Closing an energy window from both sides: 9 electrons in 7 orbitals of the radical N[AsH] with its N–As bond stretched to 3.80 Å

The radical AsH₃N (SMILES N[AsH]), with its N–As bond stretched from 1.83 to 3.80 Å. Bond lengths in Å: N–H4 1.01. We keep 9 electrons in 7 atom-centred combinations of ROHF/def2-SVP orbitals of the doublet, and freeze the other 34. They are 1 = sp(N→H4), 2 = s(H4), 3 = p(N→As), 4 = p(As→N), 5 = s(As), 6 = sp(N), 7 = p(As).

H = Σ h_pq E_pq + ½ Σ (pq|rs)(E_pq E_rs − δ_qr E_ps), where E_pq = a_p†a_q + b_p†b_q, and a and b annihilate up and down electrons. Our bounds are for this finite model, defined by these rounded integrals, with h_pq = h_qp, (pq|rs) = (qp|rs) = (rs|pq) and all others zero. Repulsion integrals under 3 were replaced by their mean field. All energies are in millihartree.
h11 = −3676, h22 = −2543, h33 = −3290, h44 = −2112, h55 = −2465, h66 = −3453, h77 = −2046, h12 = −429, h13 = −21, h14 = 4, h15 = 3, h16 = −183, h17 = −1, h23 = −9, h24 = −8, h25 = −4, h26 = −115, h27 = 1, h34 = 46, h35 = −5, h36 = −58, h37 = 1, h45 = −126, h46 = −6, h47 = 5, h56 = −2, h57 = 10, h67 = 4
(11|11) = 949, (11|22) = 531, (11|33) = 676, (11|44) = 153, (11|55) = 132, (11|66) = 637, (11|77) = 132, (22|22) = 782, (22|33) = 397, (22|44) = 130, (22|55) = 115, (22|66) = 367, (22|77) = 116, (33|33) = 662, (33|44) = 164, (33|55) = 141, (33|66) = 605, (33|77) = 140, (44|44) = 377, (44|55) = 380, (44|66) = 164, (44|77) = 340, (55|55) = 475, (55|66) = 142, (55|77) = 393, (66|66) = 753, (66|77) = 142, (77|77) = 396
(12|12) = 19, (13|13) = 66, (16|16) = 52, (23|23) = 7, (26|26) = 11, (36|36) = 71, (45|45) = 73, (47|47) = 22, (57|57) = 79
(11|12) = 7, (11|16) = 40, (11|34) = −18, (11|36) = −8, (11|45) = 20, (22|12) = 36, (22|13) = −3, (22|16) = 25, (22|23) = −12, (22|24) = −4, (22|26) = −41, (22|36) = −10, (22|45) = 15, (33|12) = −9, (33|13) = 8, (33|16) = 13, (33|23) = 6, (33|26) = 15, (33|34) = −14, (33|36) = 14, (33|45) = 23, (44|13) = 4, (44|23) = 4, (44|26) = 4, (44|34) = −4, (44|36) = 13, (44|45) = 12, (55|13) = 3, (55|23) = 3, (55|26) = 4, (55|34) = −7, (55|36) = 10, (55|45) = −6, (55|46) = −4, (66|12) = −21, (66|13) = −14, (66|16) = 15, (66|23) = 5, (66|26) = 32, (66|34) = −13, (66|45) = 23, (66|47) = −3, (66|57) = −5, (77|13) = 3, (77|23) = 3, (77|26) = 3, (77|34) = −5, (77|36) = 9, (77|46) = −3
(12|16) = 5, (12|26) = −5, (12|36) = −3, (13|14) = −4, (13|16) = −3, (13|23) = 5, (13|36) = 32, (16|23) = −3, (16|26) = −7, (16|36) = −7, (23|36) = 7, (26|36) = 3, (34|45) = 3, (35|45) = −3, (36|45) = 3, (36|46) = −3, (47|57) = 3

We want a narrow window on the energy E of the lowest doublet. Is the lower bound or the trial state more at fault? The variational 2-RDM (two-electron reduced density matrix) lower bound, or bootstrap, is a semidefinite program. Its unknowns are the one- and two-body moments (expectation values), and it minimizes ⟨H⟩ under conditions that the true state meets. The moments that it finds, the minimizer, need not be those of any state. They can be taken real, and averaged over spin rotations. For an open shell, averaging over rotations makes the program smaller but the bound weaker. We start with the sum rules ⟨N⟩ = 9, ⟨E_pq N⟩ = 9⟨E_pq⟩ and ⟨S²⟩ = ¾, and with ⟨O†O⟩ ≥ 0 for every O that removes two electrons (the P condition), adds two (Q) or moves one (G). At each step we try further conditions, going on to larger ones, up to a limit, if none gains much. We shortlist them by their results, and from that list keep the cheapest that gains at least three quarters as much as the best. We then try some larger trial states, and take the smallest that would gain more than that condition did. As if full CI were out of reach, we allow at most 416 coefficients.

For orbital 1, say, α1 = a1†a1, β1 = b1†b1, α1′ = 1 − α1, n1 = E11, q1 = n1 − 1, S1 is its spin, and s1 projects on single occupation. A configuration lists the number of electrons in each orbital. The upper bound comes from a cheap configuration-interaction (CI) trial state, here CI with a fixed number of electrons in each group of orbitals (2 in {1,2}, 3 in {3,6}, 3 in {4,5}, 1 in {7}), at −15889.780. Its main configurations, with their weights rounded down, are 1111221 55.2%, 2011221 30.8%, 0211221 11.5%, 1121211 1.2%, 2021211 0.65%, 0221211 0.27%. We pair the orbitals whose charges are most anticorrelated in the minimizer, and later add configurations in order of their gains in perturbation theory. Numbers are computed in floating point unless they are called proved. Proved bounds are rounded outwards. Unproved energies and gains can be off by 1 in their last digit, as we round them so that they add up. Working uses the printed numbers, an expectation value given without working uses the unrounded moments, and a 0 may be a small number rounded.

Step 1. P, Q and G give −15901.082, which leaves a gap of 11.302. We show a few of the moments, rounded, in units of 10⁻⁴. We mostly pick ones that differ a lot from the trial state's, or that a test below depends on.
moment | meaning | trial state | minimizer
s4 | p(As→N) singly occupied | 9978 | 9833
S1·S4 | spin correlation of sp(N→H4) and p(As→N) | −203 | −391
S2·S4 | spin correlation of s(H4) and p(As→N) | 190 | 362
S3·S4 | spin correlation of p(N→As) and p(As→N) | −4867 | −6850
S3·S7 | spin correlation of p(N→As) and p(As) | −4878 | −2818
E16 | an electron from sp(N) to sp(N→H4) | 0 | 105
E43 | an electron from p(N→As) to p(As→N) | 0 | 2129
Against the trial state, the minimizer changes the terms of H that move no electrons by +3.99. Among the others, it saves most on moving an electron from p(N→As) to p(As→N) (−10.72).

Erdahl's T1 condition is ⟨O†O + OO†⟩ ≥ 0 for any sum O of products of three annihilators. The three-body terms cancel. T2 is like T1, but for products of a creator followed by two annihilators. The negative eigenvalues of the whole T1 matrix, over spin orbitals, add up to −2149 in those units, with most weight on products of the orbitals 347 (50%), 124 (6%), 123 (6%) and 127 (4%). Those of T2 add up to −14549, led by 4†34 (12%), 4†47 (11%), 3†34 (9%) and 7†34 (8%).

To find the numbered tests, we scan thousands of simple inequalities at the minimizer, and pick a few that it breaks, favouring short ones with a large estimated gain.

(1) W = 3 S3·S4 − 5 S4·S7 vanishes unless p(As→N) has an unpaired electron. If only orbital 3 has one too, W ≥ −9/4, and if only 7 has, W ≥ −5/4. If both have, W is −½ in the quartet and −3 or 4 in the doublets. So W ≥ −3 s4.
⟨3 s4 + 3 S3·S4 − 5 S4·S7⟩ = 3(9833) + 3(−6850) − 5(2437) = −3236, which is impossible. The trial state gives 2860.

Three sets in braces give the orbitals for each of O's three factors. Doublet or quartet limits O to that spin. We can ask that a few orbitals have a positive reduced density matrix, with only the electron numbers and spins that the other orbitals can complete. Its higher moments are new unknowns, shared with any other condition on those orbitals.
A condition's cost is its number of Lagrange multipliers: one for an equation or inequality, and r(r + 1)/2 for each spin block with r rows, which makes 3724 for P, Q and G. Its least eigenvalue is that of its matrix at the current minimizer, in the moments' units, with a row for each distinct product of operators. Its gain is the rise in the bound when we add it and solve again. A density matrix has a row for each allowed state. Higher moments are chosen to make the least eigenvalue as large as possible, even where kept conditions share them.
To search for good orbitals for a type of condition, we estimate the gains of many choices, solve with up to three of the most promising, and list the best. Other candidates may just take the orbitals of a numbered test. In all we solve with 10 conditions, and list 6.
condition | cost | least eigenvalue | gain
density matrix of {3,4,7} | 104 | −64 | 0.597
(1) for every choice of orbitals | 210 | – | 0.267
quartet T2 on {2,3,4,6}†{1,3,4}{2,3,4} | 300 | −52 | 0.674
density matrices of {1,2,3}, {1,2,6} and {3,4,7} | 312 | −64 | 2.428
T2 on {1,3}†{2,7}{1,3,4} | 378 | −465 | 0.945
T1 on {2,4}{1,2,3}{1,4,7} | 396 | −506 | 1.061
We keep the density matrices of {1,2,3}, {1,2,6} and {3,4,7}, and the gap falls to 8.874.

We can also lower the upper bound. The trial state has 36 coefficients, one for each spin-adapted configuration, and we try some with more.
trial state | coefficients | fall in energy
the same CI with 2211201, 2111211, 1211211, 2101221, 2020221, 2002221, 1120221 and 1021221 added | 56 | 4.215
CI with at most one singly occupied orbital | 105 | −482.438
multireference CISD (up to two electrons moved from 1111221, 2011221 or 0211221) | 371 | 7.446
CI with at most three singly occupied orbitals | 385 | −39.122
We move to the same CI with 2211201, 2111211, 1211211, 2101221, 2020221, 2002221, 1120221 and 1021221 added, at −15893.995, and the gap falls to 4.659.

Step 2.
moment | meaning | trial state | minimizer
s3 | p(N→As) singly occupied | 9754 | 9603
s4 | p(As→N) singly occupied | 9946 | 9838
E16 | an electron from sp(N) to sp(N→H4) | 80 | 145
E43 | an electron from p(N→As) to p(As→N) | 757 | 1805
E43q2 | an electron from p(N→As) to p(As→N), times excess electrons in s(H4) | −382 | −582

The negative eigenvalues of T1 add up to −1172, led by 123 (15%), 124 (11%), 344 (8%) and 347 (7%). Those of T2 add up to −4858, led by 4†12 (6%), 3†12 (5%), 3†47 (3%) and 2†23 (3%).

(2) This tests the amplitude for moving an electron from p(N→As) to p(As→N) with the T1 operators u = a1a2a3, v = a1a2a4 and w = a2a3a4, writing (u,v) for ⟨u†v + vu†⟩.
(u,u) = ⟨α1α2α3 + α1′α2′α3′⟩ = ⟨1 − α1 − α2 − α3 + α1α2 + α1α3 + α2α3⟩ = 6
(v,v) = ⟨α1α2α4 + α1′α2′α4′⟩ = ⟨1 − α1 − α2 − α4 + α1α2 + α1α4 + α2α4⟩ = 1
(w,w) = ⟨α2α3α4 + α2′α3′α4′⟩ = ⟨1 − α2 − α3 − α4 + α2α3 + α2α4 + α3α4⟩ = 733
(u,v) = ⟨−a4†a3 + a4†a3α1 + a4†a3α2⟩ = −34
(u,w) = ⟨−a4†a1 + a4†a1α2 + a4†a1α3⟩ = −92
(v,w) = ⟨a3†a1 − a3†a1α2 − a3†a1α4⟩ = −104
For O = 4u + 4v + w, (O,O) = 16(6) + 16(1) + 733 + 32(−34) + 8(−92) + 8(−104) = −1811, which is impossible. The trial state gives 808.

T2′ extends T2 by letting each of its two squares add its own single annihilators, on any of the same orbitals, to O. Braces limit O to some orbitals.
We solve with 22 conditions, and list 9. From a long list like this one we also drop some at random, but never the best of all.
condition | cost | least eigenvalue | gain
(2) with any coefficients | 6 | −55 | 0.137
density matrix of {1,3,4} | 104 | −2.1 | 0.087
T1 on {2,4}{1,2,3}{1,4,7} | 396 | −64 | 0.276
quartet T2 on {1,2,3,4}†{1,3,4,7}{2,3,4,7} | 820 | −66 | 0.402
density matrix of {1,2,3,4} | 847 | −1.9 | 0.639
T1 on {1,2,3,4,6} | 875 | −79 | 0.576
T1 on {2,3}{2,4,6}{1,3,4,5,6,7} | 1516 | −79 | 0.430
T1 on {1,2,3,4,5,6} | 2695 | −89 | 0.645
T2′ on {1,2,3,4,7}†{1,2,3,4}{1,2,3,4} | 4560 | −75 | 0.491
We keep the density matrix of {1,2,3,4}, and the gap falls to 4.020.

trial state | coefficients | fall in energy
the same CI with 0220221, 1102221, 1201221, 0121221, 1112211, 2012211, 2121201 and 1210221 added | 74 | 2.435
CISD (up to two electrons moved from 1111221) | 335 | 3.058
multireference CISD (up to two electrons moved from 1111221 or 2011221) | 353 | 3.173
multireference CISD (up to two electrons moved from 1111221, 2011221 or 0211221) | 371 | 3.231
We move to the same CI with 0220221, 1102221, 1201221, 0121221, 1112211, 2012211, 2121201 and 1210221 added, at −15896.430, and the gap falls to 1.585.

Step 3.
moment | meaning | trial state | minimizer
s4 | p(As→N) singly occupied | 9884 | 9849
q4q7 | excess electrons in p(As→N) times excess electrons in p(As) | 0 | −3
S4·S6 | spin correlation of p(As→N) and sp(N) | −114 | −97
E16 | an electron from sp(N) to sp(N→H4) | 105 | 149
E71E34 | electrons from sp(N→H4) to p(As) and from p(As→N) to p(N→As) | 0 | 1132
Against the trial state, the minimizer changes the terms of H that move no electrons by +1.89. Among the others, it saves most on moving an electron from sp(N) to sp(N→H4) (−1.34), then an electron from p(N→As) to p(As→N) (−0.94), then an electron from sp(N) to p(As→N) (−0.48).

The negative eigenvalues of T1 add up to −1066, led by 124 (18%), 377 (11%), 337 (9%) and 127 (6%). Those of T2 add up to −4654, led by 7†12 (6%), 3†12 (5%), 4†77 (4%) and 4†37 (3%).

(3) This tests the amplitude for moving two electrons from sp(N→H4) and p(As→N) to p(N→As) and p(As) with the T1 operators u = a3a7b7, v = a1a4b7 and w = b1a4a7.
(u,u) = ⟨α3α7β7 + α3′α7′β7′⟩ = ⟨1 − α3 − α7 − β7 + α3α7 + α3β7 + α7β7⟩ = 8
(v,v) = ⟨α1α4β7 + α1′α4′β7′⟩ = ⟨1 − α1 − α4 − β7 + α1α4 + α1β7 + α4β7⟩ = 1688
(w,w) = ⟨β1α4α7 + β1′α4′α7′⟩ = ⟨1 − β1 − α4 − α7 + β1α4 + β1α7 + α4α7⟩ = 3446
(u,v) = ⟨a3†a7†a4a1⟩ = −196
(u,w) = ⟨a3†b7†b1a4⟩ = 370
(v,w) = ⟨−a1†b7†b1a7⟩ = −129
For O = 14u + v − w, (O,O) = 196(8) + 1688 + 3446 + 28(−196) − 28(370) − 2(−129) = −8888, which is impossible. The trial state gives 5366. Mixing in 8888/14254 ≈ 62% of the trial state would repair it, so alone it can close at most that much of the gap.

We solve with 14 conditions, and list 9.
condition | cost | least eigenvalue | gain
(3) alone | 1 | – | 0.005
(3) with any coefficients | 6 | −51 | 0.006
density matrix of {1,2,3,6} | 847 | −0.20 | 0.268
quartet T2 on {1,2,3,4,6} | 1275 | −4.2 | 0.100
density matrices of {1,2,3,6} and {1,3,4,7} | 1694 | −2.4 | 0.322
T1 on {3,4,7}{1,2,6,7}{1,2,3,4,6} | 2020 | −80 | 0.063
T1 on {1,2,3,4,5,6} | 2695 | −13 | 0.174
all of T1 | 6958 | −83 | 0.233
T2 on {1,2,3,4,6,7} | 27531 | −130 | 0.337
We keep the density matrix of {1,2,3,6}, and the gap falls to 1.317.

trial state | coefficients | fall in energy
the same CI with 0212211, 0202221 and 1122201 added | 79 | 0.286
the same CI with 0212211, 0202221, 1122201, 2110221, 1122021, 2022201, 1121121 and 2201211 added | 91 | 0.478
multireference CISD (up to two electrons moved from 1111221 or 2011221) | 353 | 0.738
multireference CISD (up to two electrons moved from 1111221, 2011221 or 0211221) | 371 | 0.796
We move to the same CI with 0212211, 0202221 and 1122201 added, at −15896.716, and the gap falls to 1.031.

Step 4.
moment | meaning | trial state | minimizer
s4 | p(As→N) singly occupied | 9874 | 9852
s7 | p(As) singly occupied | 10000 | 9991
S3·S7 | spin correlation of p(N→As) and p(As) | −4481 | −4446
E16 | an electron from sp(N) to sp(N→H4) | 104 | 113
E43 | an electron from p(N→As) to p(As→N) | 1635 | 1750

The negative eigenvalues of T1 add up to −954, led by 124 (11%), 123 (8%), 377 (8%) and 337 (8%). Those of T2 add up to −4210, led by 7†12 (5%), 3†12 (4%), 4†12 (3%) and 4†33 (3%).

We solve with 6 conditions, and list 5.
condition | cost | least eigenvalue | gain
density matrix of {1,3,4,7} | 847 | −2.2 | 0.054
all of T1 | 6958 | −75 | 0.121
quartet T2 on {1,2,3,4,5,6}†{1,3,4,5,6,7}{2,3,4,5,6,7} | 8001 | −47 | 0.122
T2 on {1,2,3,4,6,7}†{1,3,4}{2,3,4,6,7} | 14874 | −113 | 0.114
T2 on {1,2,3,4,6,7} | 27531 | −123 | 0.157
We keep all of T1, and the gap falls to 0.910.

trial state | coefficients | fall in energy
the same CI with 2022201, 2110221 and 1122021 added | 84 | 0.145
the same CI with 2022201, 2110221, 1122021, 1121121, 2201211, 2111121, 0022221 and 2022021 added | 98 | 0.268
CISD (up to two electrons moved from 1111221) | 335 | 0.337
multireference CISD (up to two electrons moved from 1111221, 2011221 or 0211221) | 371 | 0.510
We move to the same CI with 2022201, 2110221 and 1122021 added, at −15896.861, and the gap falls to 0.765.

We stop here, as the conditions' gains have become small next to their total so far.

These four additions cost 8964. Leaving out each addition in turn would lose 0.005, 0.092, 0.156 and 0.121. For comparison, with the last trial state, P, Q and G would leave 1.635 with all of T1 at a cost of 6958, or 0.442 with all of T2′ at a cost of 74781.

For the member of the multiplet with Sz = S, which S₊ annihilates, instead of the average over rotations, P, Q and G alone would cost 10675 and leave an energy gap of 2.970.

For the conditions that we kept, the Lagrange multipliers write H as a constant plus terms with nonnegative expectation values (a sum-of-squares certificate, too long to print). Rounding them and the trial state, checking in exact arithmetic and rounding the result outwards proves −15897.627 ≤ E ≤ −15896.861.
Evaluating the certificate in the trial state shows where the remaining gap is, rounded so as to add up: 0.198 in Q, 0.341 in G, 0.011 in the density matrices of {1,2,3}, {1,2,6} and {3,4,7}, 0.030 in the density matrix of {1,2,3,4}, 0.063 in the density matrix of {1,2,3,6} and 0.122 in all of T1. The other condition has under 0.001. Full CI, which is affordable here, gives −15897.237, so 0.376 of the gap is the trial state's own error.